Bounds on the magnetization of the t–J model on the two-leg ladder at n = 7/8

Spin-½ electrons move on an infinite one-dimensional lattice with sites A and B in each cell, and the operators c are projected so that no site is doubly occupied. Each cell's bonds, with the far end's cell offset in brackets, are of two types:
  α (legs): A–A(1), B–B(1)
  β (rungs): A–B
Each site has three bonds.

  H = Σ_bonds [−t T_ij + J(S_i·S_j − (1/4) n_i n_j)],

with T_ij = Σ_σ (c†_iσ c_jσ + h.c.), n_i = n_i↑ + n_i↓ and S_i the spin at i. Here t = 1 and J = 1.5. There are n = 7/8 electrons per site, or 7/4 per cell. Let m be twice the total Sᶻ per site, and e(m) the lowest energy per site at that m. How large can m be in a ground state, with and without a field term −b m?

Bounds are rounded outwards (lower ones down, upper ones up), and the lines' intercepts down; a tiny safety margin can shift even round values. Percentages come from the printed numbers, and the percentage of saturation is rounded up.

Lower bounds come from Anderson's argument. In a symmetry-averaged state equivalent terms have equal means, so one cell of H − μ Σ n_i − 2bSᶻ has the same mean as any cluster operator h with the same total coefficient for each type of term. That mean is at least the lowest level of h over all particle numbers. All sites are equivalent. The coefficients are optimized on the sites A0 B0 A1 B1 A2, and then on A0 B0 A1 B1 A2 B2 A3 B3 A4 B4, there with T_ij and S_i·S_j allowed on further pairs, in 12 s a point. Sites are named by position, so B1 is site B of cell 1. Upper bounds are from matrix-product states of bond dimension up to 56. The gap between the two is given relative to the energy 0.9244 that the lowest trial state gains over uncorrelated sites, filled at random. These have energy −0.4307.

At m = 1/8, with sites numbered from 1 as listed, the coefficients on five sites, at μ = −0.4 and b = 0.37, round to
  h = −0.8 T_13 − 0.57 T_24 − 0.63 T_35 − 0.44 T_12 − 0.56 T_34 + 1.49 S_1·S_3 + 0.18 S_2·S_4 + 1.33 S_3·S_5 + 0.2 S_1·S_2 + 1.3 S_3·S_4 − 0.1 n_1 n_3 − 0.3 n_2 n_4 − 0.35 n_3 n_5 − 0.18 n_1 n_2 − 0.195 n_3 n_4 − 0.12 n_1 − 0.07 n_2 + 0.77 n_3 + 0.01 n_4 + 0.21 n_5 − 0.29 Sᶻ_1 − 0.03 Sᶻ_2 − 0.89 Sᶻ_3 − 0.14 Sᶻ_4 − 0.13 Sᶻ_5.
With 0, 1, 2, … electrons the lowest levels are about 0.00, −1.30, −2.08, −2.252, −2.254, −2.250. The proved minimum gives e ≥ [−2.2541 − 0.4 × 1.75 + 0.37 × 0.25]/2 = −1.4308. A separate certificate, not shown, has less rounded coefficients, and its own minimum over all particle numbers gives −1.4291.

At m = 3/4, the coefficients on five sites, at μ = 0.75 and b = 2.25, round to
  h = −0.54 T_13 − 0.71 T_24 − 0.75 T_35 − 0.54 T_12 − 0.46 T_34 + 0.38 S_1·S_3 + 1.21 S_2·S_4 + 1.41 S_3·S_5 + 0.93 S_1·S_2 + 0.57 S_3·S_4 − 0.37 n_1 n_3 − 0.21 n_2 n_4 − 0.17 n_3 n_5 − 0.15 n_1 n_2 − 0.225 n_3 n_4 − 0.23 n_1 − 0.35 n_2 − 0.4 n_3 − 0.3 n_4 − 0.22 n_5 − 1.31 Sᶻ_1 − 2.14 Sᶻ_2 − 2.36 Sᶻ_3 − 1.78 Sᶻ_4 − 1.41 Sᶻ_5.
The levels are about 0.00, −2.55, −4.42, −5.51, −6.000, −6.000. The proved minimum gives e ≥ [−6.0001 + 0.75 × 1.75 + 2.25 × 1.5]/2 = −0.6563.

The table's other lower bounds, including all those on 10 sites, come from separate certificates that are not shown. Unless stated otherwise, what follows uses the better lower bound in each row. Full polarization is m = 7/8. Each certificate holds at every m, as a line of slope b below e(m).
m | lower bound, 5 sites | lower bound, 10 sites | upper bound | gap | the better bound's line
0 | −1.4513 | −1.3751 | −1.3551 | 2.2% | −1.3751
1/8 | −1.4291 | −1.3411 | −1.3044 | 4.0% | −1.4041 + 0.504m
3/8 | −1.2254 | −1.1321 | −1.1025 | 3.2% | −1.5356 + 1.076m
1/2 | −1.0543 | −0.9791 | −0.9520 | 2.9% | −1.6441 + 1.33m
5/8 | −0.8712 | −0.8001 | −0.7851 | 1.6% | −1.7245 + 1.479m
3/4 | −0.6563 | −0.6004 | −0.5842 | 1.8% | −1.9902 + 1.853m
7/8 | −0.3751 | −0.3610 | −0.3500 | 1.2% | –
At full polarization any large enough b will do, so no line is listed.

Without a field, no line may lie above a trial energy at the ground state's m. Here the state with m = 0 reaches −1.3551, so m ≤ (−1.3551 + 1.4041)/0.504 ≤ 0.10. That is 12% of saturation at most. By convexity and spin reversal e(0) is the minimum, so full polarization costs at least −0.3610 + 1.3551 = 0.9941 and at most −0.3500 + 1.3751 = 1.0251 per site. To beat the state with m = 3/4, saturation needs b ≥ (−0.3610 + 0.5842)/0.125 ≥ 1.785.

In a field, m minimizes e − bm. A line a + sm and a trial value Φ of e − bm then require a + (s − b)m ≤ Φ.
  At b = 0.4 the state with m = 0 reaches −1.3551, so m ≤ (−1.3551 + 1.5356)/(1.076 − 0.4) ≤ 0.27.
  At b = 0.7 the state with m = 1/8 reaches −1.3919, so m ≥ (−1.3919 + 1.3751)/(0 − 0.7) ≥ 0.02 and m ≤ (−1.3919 + 1.5356)/(1.076 − 0.7) ≤ 0.39.
  At b = 1.1 the state with m = 3/8 reaches −1.5150, so m ≥ (−1.5150 + 1.4041)/(0.504 − 1.1) ≥ 0.18 and m ≤ (−1.5150 + 1.7245)/(1.479 − 1.1) ≤ 0.56.
  At b = 1.5 the state with m = 5/8 reaches −1.7226, so m ≥ (−1.7226 + 1.6441)/(1.33 − 1.5) ≥ 0.46 and m ≤ (−1.7226 + 1.9902)/(1.853 − 1.5) ≤ 0.76.

Convexity also brackets the field that holds a given m between chords:
  m = 1/8: b ≥ (−1.3411 + 1.3551)/0.125 ≥ 0.11 and b ≤ (−1.1025 + 1.3411)/0.25 ≤ 0.96
  m = 3/8: b ≥ (−1.1321 + 1.3044)/0.25 ≥ 0.68 and b ≤ (−0.7851 + 1.1321)/0.25 ≤ 1.39
  m = 1/2: b ≥ (−0.9791 + 1.1025)/0.125 ≥ 0.98 and b ≤ (−0.7851 + 0.9791)/0.125 ≤ 1.56
  m = 5/8: b ≥ (−0.8001 + 0.9520)/0.125 ≥ 1.21 and b ≤ (−0.5842 + 0.8001)/0.125 ≤ 1.73
  m = 3/4: b ≥ (−0.6004 + 0.7851)/0.125 ≥ 1.47 and b ≤ (−0.3500 + 0.6004)/0.125 ≤ 2.01